Necessary and sufficient conditions for the well e^(−r) + 4r²e^(−2r) to bind

In the continuum in three dimensions, H = −∇² − g v(r) (ħ = 1, mass ½), with v(r) = e^(−r) + 4r²e^(−2r). For angular momenta ℓ = 0, 1, 2, 3, 4, 7 and 10, bound the coupling at which the first bound state appears.

Bounds and their coefficients are rounded outwards (lower bounds down, sufficient couplings up). The table of lower bounds and the errors come from the printed numbers.

With t = ln r and λ = ℓ + ½, a sector binds exactly when some w(t), which stands for √r times the radial function, has ∫(w′² + λ²w²) dt < g∫q w² dt, where q = r²v. Hölder's inequality and the sharp Sobolev inequality on the line then require g^p I(p) ≥ C(2λ)^(2p−1), with I(p) = ∫q^p dt and C = p^p Γ(p)²/((p − 1)^(p−1) Γ(2p)) (Glaser–Martin–Grosse–Thirring). p = 1 is Bargmann's condition.

I(1) = ∫ [r e^(−r) + 4r³e^(−2r)] dr = 1 + 3/2 = 5/2 = 2.5, so g ≥ 4λ/5
I(5/4) = ∫ r^(3/2) (e^(−r) + 4r²e^(−2r))^(5/4) dr ≈ 2.52075, so g ≥ 1.2306λ^(6/5)
I(3/2) = ∫ r²(e^(−r) + 4r²e^(−2r))^(3/2) dr ≈ 2.60765, so g ≥ 1.3479λ^(4/3)
I(2) = ∫ [r³e^(−2r) + 8r⁵e^(−3r) + 16r⁷e^(−4r)] dr = 3/8 + 320/243 + 315/256 = 181793/62208 ≈ 2.92234, so g ≥ 1.3509λ^(3/2)
I(3) = ∫ [r⁵e^(−3r) + 12r⁷e^(−4r) + 48r⁹e^(−5r) + 64r¹¹e^(−6r)] dr = 40/243 + 945/1024 + 3483648/1953125 + 7700/6561 ≈ 4.04469, so g ≥ 1.2119λ^(5/3)
I(4) = ∫ [r⁷e^(−4r) + 16r⁹e^(−5r) + 96r¹¹e^(−6r) + 256r¹³e^(−7r) + 256r¹⁵e^(−8r)] dr ≈ 5.97160, so g ≥ 1.0976λ^(7/4)
I(6) = ∫ [r¹¹e^(−6r) + 24r¹³e^(−7r) + 240r¹⁵e^(−8r) + 1280r¹⁷e^(−9r) + 3840r¹⁹e^(−10r) + 6144r²¹e^(−11r) + 4096r²³e^(−12r)] dr ≈ 14.2463, so g ≥ 0.95825λ^(11/6)
p → ∞ is Hardy's bound. q peaks at r ≈ 2.00, where dq/dr = −r(r − 2)e^(−r) − 8r³(r − 2)e^(−2r) vanishes, and q ≤ 1.7136 gives g ≥ 0.58356λ².

The resulting lower bounds on g are:
ℓ | p = 1 | 5/4 | 3/2 | 2 | 3 | 4 | 6 | ∞
0 | 0.400 | 0.5356 | 0.5349 | 0.477 | 0.381 | 0.326 | 0.268 | 0.145
1 | 1.20 | 2.00 | 2.31 | 2.4817 | 2.38 | 2.23 | 2.01 | 1.31
2 | 2.00 | 3.69 | 4.57 | 5.33 | 5.580 | 5.45 | 5.14 | 3.64
3 | 2.80 | 5.53 | 7.16 | 8.84 | 9.777 | 9.830 | 9.52 | 7.14
4 | 3.60 | 7.48 | 10.0 | 12.8 | 14.86 | 15.260 | 15.10 | 11.8
7 | 6.00 | 13.8 | 19.7 | 27.7 | 34.8 | 37.3 | 38.526 | 32.8
10 | 8.40 | 20.6 | 30.9 | 45.9 | 61.0 | 67.2 | 71.39 | 64.3

Martin's s-wave condition is g² ∫v dr ∫r²v dr ≥ 1. Here ∫v dr = 1 + 1 = 2 and ∫r²v dr = 2 + 3 = 5, so g ≥ 0.316.

Any trial w gives a sufficient coupling, the left side's integral over the right's. Calogero's has a kink at r = R, and the Sobolev optimizers are smooth.
ℓ = 0: √min(r/R, R/r) with R = 1.8 gives 1/1.6311, or 0.614. √sech(ln(r/1.8)) gives (3π/8)/2.15382, or 0.5470.
ℓ = 1: min(r/R, R/r)^(3/2) with R = 1.9 gives 3/0.91372, or 3.29. sech(3 ln(r/1.9)/2) gives 4/1.60334, or 2.4948.
ℓ = 2: min(r/R, R/r)^(5/2) with R = 2 gives 5/0.61708, or 8.11. sech²(5 ln(r/1.9)/4) gives 8/1.42815, or 5.6017.
ℓ = 3: min(r/R, R/r)^(7/2) with R = 2 gives 7/0.46129, or 15.18. sech³(7 ln(r/1.9)/6) gives (64/5)/1.29517, or 9.883.
ℓ = 4: min(r/R, R/r)^(9/2) with R = 2 gives 9/0.36662, or 24.6. sech³(3 ln(r/1.9)/2) gives (576/35)/1.07442, or 15.318.
ℓ = 7: min(r/R, R/r)^(15/2) with R = 2 gives 15/0.22519, or 66.7. sech⁵(3 ln(r/2)/2) gives (2560/77)/0.860414, or 38.641.
ℓ = 10: min(r/R, R/r)^(21/2) with R = 2 gives 21/0.16198, or 129.7. sech⁸(21 ln(r/2)/16) gives (688128/12155)/0.781871, or 72.407.

A validated node count gives the true thresholds, and relative errors are measured from the middle of its interval. The table has them for the better upper bound and for the best finite p above. Its last columns share out the latter's loss, unless that is negligible, between the two inequalities, in the true state (uncertified).
ℓ | between | upper bound's error | p | its error | Hölder's share | Sobolev's
0 | 0.54329 and 0.54330 | 0.68% | 5/4 | 1.4% | 68% | 32%
1 | 2.49102 and 2.49103 | 0.15% | 2 | 0.37% | 75% | 25%
2 | 5.59509 and 5.59510 | 0.12% | 3 | 0.27% | 71% | 29%
3 | 9.8612 and 9.8613 | 0.22% | 4 | 0.32% | 62% | 38%
4 | 15.2920 and 15.2921 | 0.17% | 4 | 0.21% | 64% | 36%
7 | 38.5805 and 38.5806 | 0.16% | 6 | 0.14% | 59% | 41%
10 | 72.3697 and 72.3698 | 0.051% | 6 | 1.4% | 53% | 47%